A copper complex with 20 nuclei, in a field

An electron spin 1/2 has H = 700 Sᶻ + Σ A S·I (model values, MHz) with 1 × ⁶³Cu (I = 3/2, A = 60), 8 × ³⁵Cl (I = 3/2, A = 40), 8 × ¹⁴N (I = 1, A = 10), 2 × ³¹P (I = 1/2, A = 2) and 1 × ³¹P (I = 1/2, A = −5). Bound the lowest energy E at M = Sᶻ + Σ Iᶻ = −33/2, 1/2 and 23/2.

Bounds are rounded outwards (lower ones down, upper ones up), and the pieces' minima and the coefficients in Hψ/ψ are rounded down. Gains and percentages come from the printed bounds.

A star of bonds has no sign problem, so by Perron–Frobenius each group's total spin K is maximal in the lowest state, K = (3/2, 12, 8, 1, 1/2). Give each a piece A S·K + βSᶻ − μm, with m = Sᶻ + Kᶻ. These sum to H − μM if Σβ = 700 + 4μ, and then E ≥ μM + the sum of their minima. Their lower Breit–Rabi levels are −A/4 − μm − ½√(A²(K+½)² + 2Aβm + β²), or AK/2 ± β/2 − μm in the stretched states m = ±(K+½). With μ = 0, β = (331, 283, 76, 10, 0) gives E ≥ −217.288 − 394.204 − 80.605 − 6.179 − 1.250 = −699.526 at every M.

Barta's bound is E ≥ min Hψ/ψ for any ψ > 0, with the off-diagonal elements made negative. View a group as 2K qubits with n up, and take ψ = Π zⁿ. To the diagonal energy, flip-flops add −Σ|A|z(2K − n)/2 with the electron up, and −Σ|A|n/(2z) with it down.

M = −33/2. The basis state Sᶻ = −1/2, Kᶻ = (3/2, −8, −8, −1, −1/2) gives E ≤ −(700 + 60×3/2 − 40×8 − 10×8 − 2×1 + 5×1/2)/2 = −195.25. With μ = −21 the minima are:
  A = 60, β = 90, at m = −1: −15 − 21 − ½√(120² − 10800 + 90²) ≥ −90.084
  A = 40, β = 484, at m = −15/2: −10 − 157.5 − ½√(500² − 290400 + 484²) ≥ −387.646
  A = 10, β = 84, at m = −17/2 (stretched): 40 − 42 − 178.5 ≥ −180.500
  A = 2, β = −19, at m = −1/2: −0.5 − 10.5 − ½√(3² + 38 + 19²) ≥ −21.100
  A = −5, β = −23, at m = −1 (stretched): −1.25 + 11.5 − 21 ≥ −10.750
So E ≥ −90.084 − 387.646 − 180.500 − 21.100 − 10.750 + 346.5 = −343.58. With z = (1.4, 0.62, 0.11, 1, 1), Hψ/ψ is at least:
  electron up, Σn = 6: −411.65 + 72n₁ + 32.4n₂ + 5.55n₃ + 2n₄, least at (0, 0, 3, 2, 1): −391
  electron down, Σn = 7: −25.25 − 51.429n₁ − 52.259n₂ − 50.455n₃ − 2n₄, least at (0, 7, 0, 0, 0): −391.063
So E ≥ −391.063 by Barta. Diagonalizing 216 states certifies [−320.199, −320.198], with ⟨Kᶻ⟩ ≈ (−0.27, −6.64, −7.83, −1.00, −0.50).

M = 1/2. The basis state Sᶻ = −1/2, Kᶻ = (3/2, 9, −8, −1, −1/2) gives E ≤ −(700 + 60×3/2 + 40×9 − 10×8 − 2×1 + 5×1/2)/2 = −535.25. With μ = −10 the minima are:
  A = 60, β = 124, at m = 1: −15 + 10 − ½√(120² + 14880 + 124²) ≥ −110.660
  A = 40, β = 409, at m = 15/2: −10 + 75 − ½√(500² + 245400 + 409²) ≥ −342.027
  A = 10, β = 146, at m = −15/2: −2.5 − 75 − ½√(85² − 21900 + 146²) ≥ −118.247
  A = 2, β = −7, at m = −3/2 (stretched): 1 + 3.5 − 15 ≥ −10.500
  A = −5, β = −12, at m = −1 (stretched): −1.25 + 6 − 10 ≥ −5.250
So E ≥ −110.660 − 342.027 − 118.247 − 10.500 − 5.250 − 5 = −591.684. With z = (2, 2, 1, 1, 1), Hψ/ψ is at least:
  electron up, Σn = 23: −1199.25 + 90n₁ + 60n₂ + 10n₃ + 2n₄, least at (0, 4, 16, 2, 1): −795.25
  electron down, Σn = 24: −25.25 − 45n₁ − 30n₂ − 10n₃ − 2n₄, least at (3, 21, 0, 0, 0): −790.25
So E ≥ −795.25 by Barta. Diagonalizing 816 states certifies [−574.187, −574.186], with ⟨Kᶻ⟩ ≈ (1.28, 8.87, −7.69, −1.00, −0.50).

M = 23/2. The basis state Sᶻ = −1/2, Kᶻ = (3/2, 12, 0, −1, −1/2) gives E ≤ −(700 + 60×3/2 + 40×12 − 2×1 + 5×1/2)/2 = −635.25. With μ = −4.8 the minima are:
  A = 60, β = 266, at m = 1: −15 + 4.8 − ½√(120² + 31920 + 266²) ≥ −181.282
  A = 40, β = 153, at m = 21/2: −10 + 50.4 − ½√(500² + 128520 + 153²) ≥ −276.590
  A = 10, β = 270, at m = −1/2: −2.5 − 2.4 − ½√(85² − 2700 + 270²) ≥ −144.027
  A = 2, β = −2, at m = −3/2 (stretched): 1 + 1 − 7.2 ≥ −5.200
  A = −5, β = −6.2, at m = −1 (stretched): −1.25 + 3.1 − 4.8 ≥ −2.950
So E ≥ −181.282 − 276.590 − 144.027 − 5.200 − 2.950 − 55.2 = −665.249. With z = (3, 5, 23, 1, 1), Hψ/ψ is at least:
  electron up, Σn = 34: −4489.25 + 120n₁ + 120n₂ + 120n₃ + 2n₄, least at (3, 24, 4, 2, 1): −765.25
  electron down, Σn = 35: −25.25 − 40n₁ − 24n₂ − 5.218n₃ − 2n₄, least at (3, 24, 8, 0, 0): −762.994
So E ≥ −765.25 by Barta. Diagonalizing 456 states certifies [−648.33, −648.32], with ⟨Kᶻ⟩ ≈ (1.47, 11.75, 0.26, −1.00, −0.50).

Each bound's distance from the upper end of E's enclosure, relative to that end's gain below the basis state. The last two bounds optimize a log ψ that is quadratic in the n's:
M | gain | pieces | Barta | quadratic, lower | quadratic, upper
−33/2 | 124.948 | 19% | 57% | −320.46 (0.21%) | −320.198 (<0.01%)
1/2 | 38.936 | 45% | 568% | −578.12 (10%) | −574.170 (0.041%)
23/2 | 13.07 | 130% | 895% | −661.88 (104%) | −648.14 (1.4%)